An electron in a layer with a magnetic field and a Robin wall: Temple and Lehmann bounds

In effective atomic units, H = −½ d²/dz² + ½(z − 0.5)² acts in the 1D continuum region 0 < z < 2, with ∂ψ/∂z = 2ψ at z = 0 and ψ = 0 at z = 2. A magnetic field B = 1 lies in the plane of the walls, and the momentum along them centres its parabola at z = 0.5. Enclose E, the lowest level.

Bounds, including intermediate ones, are rounded outwards (lower ones down, upper ones up). Gaps and percentages come from the printed numbers.

If E < ρ ≤ E₂, the second level, then (H − E)(H − ρ) ≥ 0. That gives Temple's E ≥ ⟨H⟩ − variance/(ρ − ⟨H⟩) whenever ⟨H⟩ < ρ. Since 0.125 − ½z + ½z² ≥ 0, and the second level without it is at least 3.583, E₂ ≥ 3.583. Rounding down, take ρ = 3.5.

Put z = 2x and write ψ = f(x). On 0 < x < 1,
  Hf = [−f″ + (1 − 8x + 16x²)f]/8.
The measure is dx, and f needs f′(0) = 4f(0) and f(1) = 0. The first three basis functions are
  f₁ = 1 + 4x − 5x²,  Hf₁ = 11/8 − ½x − (21/8)x² + 13x³ − 10x⁴
  f₂ = x² − x³,  Hf₂ = −1/4 + (3/4)x + (1/8)x² − (9/8)x³ + 3x⁴ − 2x⁵
  f₃ = x³ − x⁴,  Hf₃ = −(3/4)x + (3/2)x² + (1/8)x³ − (9/8)x⁴ + 3x⁵ − 2x⁶
i, j | ⟨fᵢ, fⱼ⟩ | ⟨fᵢ, Hfⱼ⟩ | ⟨Hfᵢ, Hfⱼ⟩
1, 1 | 2 | 823/420 | 23161/10080
1, 2 | 7/60 | 149/1120 | 3113/11520
2, 2 | 1/105 | 5/252 | 859/10560
1, 3 | 9/140 | 167/2016 | 75941/295680
2, 3 | 1/168 | 299/20160 | 140813/1774080
3, 3 | 1/252 | 461/36960 | 69637/768768

Alone, f₁ has ⟨H⟩ = 823/840 ≈ 0.97976 and variance 0.18893. Subtracting 0.18893/2.5202 ≈ 0.07497 gives E ≥ 0.9047.
The 2×2 secular equation 184128ε² − 924720ε + 717373 = 0 has roots 0.95884 and 4.0634 (rounded up), so E ≤ 0.95884. Lehmann's vector, which maximizes the Temple bound, is near
  f = f₁ − 2f₂ = 1 + 4x − 7x² + 2x³,
  Hf = 15/8 − 2x − (23/8)x² + (61/4)x³ − 16x⁴ + 4x⁵,
with ⟨H⟩ = 3797/3960 ≈ 0.9588 and variance 0.06203. Subtracting 0.06203/2.541 ≈ 0.0244 gives E ≥ 0.9344.
The 3×3 secular equation ε³ − 14.87628ε² + 52.52727ε − 37.40231 ≈ 0 has roots 0.95260, 3.9281 and 9.9956 (rounded up), so E ≤ 0.95260. Lehmann's vector is near
  f = 2f₁ + 4f₂ − 7f₃ = 2 + 8x − 6x² − 11x³ + 7x⁴,
  Hf = 7/4 + (29/4)x − (61/4)x² + (165/8)x³ − (1/8)x⁴ − 29x⁵ + 14x⁶,
with ⟨H⟩ = 858799/895928 ≈ 0.95856 and variance 0.02401. Subtracting 0.02401/2.541 ≈ 0.00945 gives E ≥ 0.94911.

More polynomials close the gap, which is given relative to Δ = E₂ − E ≈ 2.88:
functions | Ritz upper | Temple with Ritz's vector | Lehmann lower | gap/Δ | seconds
1 | 0.980 | 0.904 | 0.904 | 0.026 | 0.002
2 | 0.959 | 0.934 | 0.936 | 0.0080 | 0.003
3 | 0.9526 | 0.9437 | 0.9491 | 0.0012 | 0.004
4 | 0.95196 | 0.95145 | 0.95163 | 1.1e-4 | 0.005
6 | 0.95192279 | 0.95192218 | 0.95192233 | 1.6e-7 | 0.008
8 | 0.95192276516 | 0.95192276392 | 0.95192276437 | 2.7e-10 | 0.01

The lower bound that each floor gives, with three functions (the last is min Hψ/ψ for a polynomial with one node):
floor | ρ | Lehmann
potential's minimum | 3.583 | 0.94945
local energy | 3.83 | 0.95066
At ρ = 3.5, raising the lower bound from 0.9491 to 0.95192276437 closes 81% of the 3-function gap.

The lowest level of H + gz is concave in g, with slope ⟨z⟩. Local-energy bounds put it above 0.959642 at g = 0.01, above 0.944191 at g = −0.01 and below 0.951923 at g = 0. The two chords give 0.7719 ≤ ⟨z⟩ ≤ 0.7732.